Cutting a C₁₈H₁₂ dianion with one pentagon, two hexagons and one heptagon into fragments: lower bounds in the Hubbard model

The neutral parent is C₁₈H₁₂, with the SMILES C1=CC=C2C=CC3=CC4=CC=CC4=CC3=C2C=C1. Its 18 carbons, numbered in that order, have one π orbital each, and the 21 bonds are 1–2–…–18, 1–18, 4–16, 7–15 and 9–13. The Hamiltonian is H = −t Σ hᵢⱼ + U Σ nᵢ↑nᵢ↓, where hᵢⱼ = Σσ (c†ᵢσ cⱼσ + h.c.) hops along a bond. Here t = 1 and U = 6, so energies are in units of t.

We bound E₀, the lowest energy of this finite lattice model with 20 π electrons, using interacting pieces of at most seven atoms.

Bounds are rounded outwards (lower ones down, upper ones up, after a tiny safety margin that can shift even round values). Gaps and percentages come from the printed numbers.

From above, the best determinant found, which breaks spin symmetry with |n↑ − n↓| up to 0.89, gives 3.289 and a matrix-product state of bond dimension 200 gives E₀ ≤ 0.363, with a hopping energy of −17.3. For a lower bound, put xᵢ = nᵢ − 1 and qᵢ = xᵢ²/2. Since Σxᵢ = 2, the on-site terms equal 6Σqᵢ + 6, and any multiple μ(Σxᵢ − 2) can be subtracted. If H is cut into pieces, E₀ is at least the sum of their lowest eigenvalues, each taken over all electron numbers N and spins S (Anderson's bound).

Start with the bonds. Each term is shared equally among those of the 21 pieces that contain it. Here μ = 3, which leaves a constant of 12. Like pieces share a row.

piece | how many | N, S | energy ≥
−h₁₂ + 3(q₁ + q₂) − (3/2)(x₁ + x₂) | 7 | 2, 0 or 3, 1/2 | −1.0001
−h₃₄ + 3q₃ + 2q₄ − (3/2)x₃ − x₄ | 10 | 2, 0 | −1.1249
−h₄,₁₆ + 2(q₄ + q₁₆) − (x₄ + x₁₆) | 4 | 2, 0 | −1.2361

So E₀ ≥ 12 − 7×1.0001 − 10×1.1249 − 4×1.2361 = −11.1941. The pieces' ground states disagree: ⟨q₄⟩ is 0.122 in {3, 4} but 0.138 in {4, 16} (the trial state has 0.143). Moving a little of a term to the piece where it contributes the higher energy raises the sum.

The next table tunes the shares, then adds a free-electron piece that spans the whole graph (its minimum is −Σ|one-electron levels|), and then lets overlapping pieces trade terms Sᵢ·Sⱼ, xᵢxⱼ and longer hops that cancel in the sum. Each entry has its own tuned μ.

pieces | how many | atoms in each | equal | tuned | free piece | trades | gap/hopping energy | seconds
bonds | 21 | 2 | −11.20 | −11.02 | −7.58 | −7.58 | 46% | 3.0
stars (an atom and its neighbours) | 18 | 3–4 | −3.69 | −2.53 | −2.53 | −2.50 | 17% | 7.6
connected triples | 30 | 3 | −5.21 | −4.43 | −4.32 | −3.80 | 24% | 13
pentagons, hexagons and heptagons | 4 | 5–7 | −1.92 | −1.77 | −1.77 | −1.75 | 12% | 69
connected sets of four | 49 | 4 | −4.55 | −2.07 | −2.07 | −1.90 | 13% | 62
bonds with all their neighbours | 21 | 4–6 | −3.29 | −1.61 | −1.61 | −1.32 | 9.7% | 63

For the bonds with all their neighbours, the three steps remove 46%, 0% and 8% of the equal shares' gap. The bonds with all their neighbours end above the pentagons, hexagons and heptagons, although the latter have up to seven atoms.

Here is a whole certificate on the pentagons, hexagons and heptagons, with the shares from the column “tuned” rounded. Here μ = 1.8, which leaves a constant of 9.6. A piece's slack is its mean in the trial state less its bound.

piece | copies | N, S | energy ≥ | slack
−(h₁₂ + h₁,₁₈ + h₂₃ + h₃₄ + h₁₆,₁₇ + h₁₇,₁₈) − 0.6h₄,₁₆ + 6(q₁ + q₂ + q₃ + q₁₇ + q₁₈) + 3q₄ + 2.6q₁₆ − 1.8(x₁ + x₂ + x₃ + x₁₇ + x₁₈) − 0.8x₄ − 0.7x₁₆ | 1 | 8, 1 | −3.143 | 0.337
−(h₄₅ + h₅₆ + h₆₇ + h₁₅,₁₆) − 0.4h₄,₁₆ − 0.5h₇,₁₅ + 3(q₄ + q₇) + 6(q₅ + q₆) + 3.2q₁₅ + 3.4q₁₆ − x₄ − 1.8(x₅ + x₆) − 1.2x₇ − 1.3x₁₅ − 1.1x₁₆ | 1 | 7, 1/2 | −2.891 | 0.848
−(h₇₈ + h₈₉ + h₁₃,₁₄ + h₁₄,₁₅) − 0.5h₇,₁₅ − 0.7h₉,₁₃ + 3q₇ + 6(q₈ + q₁₄) + 3.1(q₉ + q₁₃) + 2.8q₁₅ − 0.6x₇ − 1.8(x₈ + x₁₄) − 1.1(x₉ + x₁₃) − 0.5x₁₅ | 1 | 7, 1/2 | −3.007 | 0.660
−(h₉,₁₀ + h₁₀,₁₁ + h₁₁,₁₂ + h₁₂,₁₃) − 0.3h₉,₁₃ + 2.9(q₉ + q₁₃) + 6(q₁₀ + q₁₁ + q₁₂) − 0.7(x₉ + x₁₃) − 1.8(x₁₀ + x₁₁ + x₁₂) | 1 | 6, 0 | −2.374 | 0.332

So E₀ ≥ 9.6 − 3.143 − 2.891 − 3.007 − 2.374 = −1.815. The slacks add up to 2.177, which is this certificate's gap up to rounding, and 39% of that lies in the piece on {4, 5, 6, 7, 15, 16}. The best entry in the table of all the cuts gives −1.32 ≤ E₀ ≤ 0.363.